A stack of two layers of electrons and holes

Fermions with the Coulomb interaction fill parallel planes, each with density 1/(πr_s²) and a neutralizing background in that plane, with no tunnelling. In Hartree units, we bound the ground-state energy per particle, ε, for d = 2, 4 and 8.

Layer | Height z | Charge | r_s | Flavours | Principal masses
1 | 0 | −1 | 8 | 2 | 5, 20
2 | d | 1 | 6 | 2 | 1, 4

Bounds on ε are rounded outwards (lower ones down, upper ones up). Gaps and the trial's gain come from the printed numbers.

A layer with ν flavours has kinetic energy at least t = 1/(ν m r_s²), and its Fermi sea has the exchange energy −8/(3π√ν r_s), with m the masses' geometric mean and exchange reduced by the ellipse. From above, each layer is independently a sea, a polarized sea or a crystal (a polarized determinant of Gaussians on a triangular lattice). Let x be its share of the particles.

Layer | Share x | t | Exchange | Best state | Kinetic | Potential
1 | 9/25 | 0.0007812 | −0.0728 | crystal | 0.00744 | −0.1313
2 | 16/25 | 0.0069444 | −0.0971 | crystal | 0.0301 | −0.1624
So Σxt = 0.004726 and ε ≤ −0.129.

From below (Onsager, Lieb–Narnhofer), smear each charge of layer i, and its background, over a ball of radius Rᵢ, and let zᵢⱼ be the layers' distances. By Newton's theorem that can only lower repulsion, and leaves attraction alone if Rᵢ + Rⱼ ≤ zᵢⱼ. The smeared energy is positive, once the self-energies 3x/(5R) are added. A sheet's potential is −2πn|z|, so unsmearing the backgrounds costs xᵢ⟨|zᵢⱼ + h − h′| − zᵢⱼ⟩/r_s,j² for each ordered pair of layers, h and h′ being heights in their balls. Within a layer that's 18xR/(35r_s²). For hollow shells 3/5 and 18/35 become 1/2 and 2/3.

d = 2 | 1 | 2
R | 0.86 | 1.14
R/r_s | 0.11 | 0.19
self-energy | 0.251163 | 0.336842
own background | 0.002488 | 0.010423
Opposite charges about touch for 1–2 (0.86 + 1.14 ≤ 2). No two layers' balls overlap. So ε ≥ 0.004726 − 0.588005 − 0.012911, which certifies −0.597.

d = 4 | 1 | 2
R | 1.76 | 2.24
R/r_s | 0.22 | 0.37
self-energy | 0.122727 | 0.171429
own background | 0.005091 | 0.020480
Opposite charges about touch for 1–2 (1.76 + 2.24 ≤ 4). No two layers' balls overlap. So ε ≥ 0.004726 − 0.294156 − 0.025571, which certifies −0.316.

d = 8 | 1 | 2
R | 3.8 | 4.2
R/r_s | 0.48 | 0.70
self-energy | 0.056842 | 0.091429
own background | 0.010993 | 0.038400
Opposite charges about touch for 1–2 (3.8 + 4.2 ≤ 8). No two layers' balls overlap. So ε ≥ 0.004726 − 0.148271 − 0.049393, which certifies −0.193.

ε ≥ | d = 2 | d = 4 | d = 8
equal shells | −0.511 (R = 1) | −0.277 (R = 2) | −0.183 (R = 4)
unequal shells | −0.503 | −0.274 | −0.183
unequal balls | −0.597 | −0.316 | −0.193
best gap/0.134, the trial's gain over Σxt | 279% | 108% | 40%